IMS localization for one electron and a row of nuclei

(a) One electron has H = −∇² − Σ2Zᵢ/rᵢ in Rydberg units, with fixed charges Z = (1, 2, 2) on a line at x = (0, 3, 15/2). Enclose its lowest energy E₀, without the nuclei's repulsion.
(b) As in (a), with x = (0, 6, 15).
(c) As in (a), with x = (0, 10, 25).

Bounds are rounded outwards (lower ones down, upper ones up), and each ramp's cost is rounded up. Percentage gaps come from the rounded numbers as printed.

(a) Sharing the kinetic energy in proportion to the charges gives the united atom's energy. The united atom gives E₀ ≥ −(1 + 2 + 2)² = −25. To use the distances, write H = ΣJHJ − Σ|∇J|² for cut-offs J on overlapping slabs, with ΣJ² = 1. A cosine ramp of width w costs π²/(4w²) < 5/(2w²), and a slab pays for its narrower ramp. With the kinetic energy a slab's own nucleus gives at least −Z², and each other one at least −2Z over its distance from the slab.

With the ramps on [1, 9/4] and [17/4, 11/2], the slabs give
  around x = 0: −1 − 16/3 − 16/21 − 8/5 = −913/105 > −8.70
  around x = 3: −4 − 2 − 2 − 8/5 = −48/5 = −9.6
  around x = 15/2: −4 − 8/17 − 16/5 − 8/5 = −788/85 > −9.28
and E₀ is at least the least of these.

The 1s state of charge Z has ⟨1/r⟩ = 1/R − (1/R + Z)e^(−2ZR) about a point at distance R. The 1s state at x = 3 gives E₀ ≤ −4 − 2/3 + 14e^(−12)/3 − 8/9 + 80e^(−18)/9 < −5.55.

So −9.60 ≤ E₀ ≤ −5.55, a gap of 73% of the upper bound's size.

(b) The united atom gives E₀ ≥ −(1 + 2 + 2)² = −25.

With the ramps on [3, 5] and [9, 11], the slabs give
  around x = 0: −1 − 4 − 2/5 − 5/8 = −241/40 > −6.03
  around x = 6: −4 − 2/3 − 1 − 5/8 = −151/24 > −6.30
  around x = 15: −4 − 2/9 − 4/3 − 5/8 = −445/72 > −6.19
and E₀ is at least the least of these.

The 1s state at x = 6 gives E₀ ≤ −4 − 1/3 + 13e^(−24)/3 − 4/9 + 76e^(−36)/9 < −4.77.

So −6.30 ≤ E₀ ≤ −4.77, a gap of 32% of the upper bound's size.

(c) The united atom gives E₀ ≥ −(1 + 2 + 2)² = −25.

With the ramps on [5, 8] and [15, 18], the slabs give
  around x = 0: −1 − 2 − 4/17 − 5/18 = −1075/306 > −3.52
  around x = 10: −4 − 2/5 − 4/7 − 5/18 = −3307/630 > −5.25
  around x = 25: −4 − 2/15 − 4/5 − 5/18 = −469/90 > −5.22
and E₀ is at least the least of these.

The 1s state at x = 10 gives E₀ ≤ −4 − 1/5 + 21e^(−40)/5 − 4/15 + 124e^(−60)/15 < −4.46.

So −5.25 ≤ E₀ ≤ −4.46, a gap of 18% of the upper bound's size.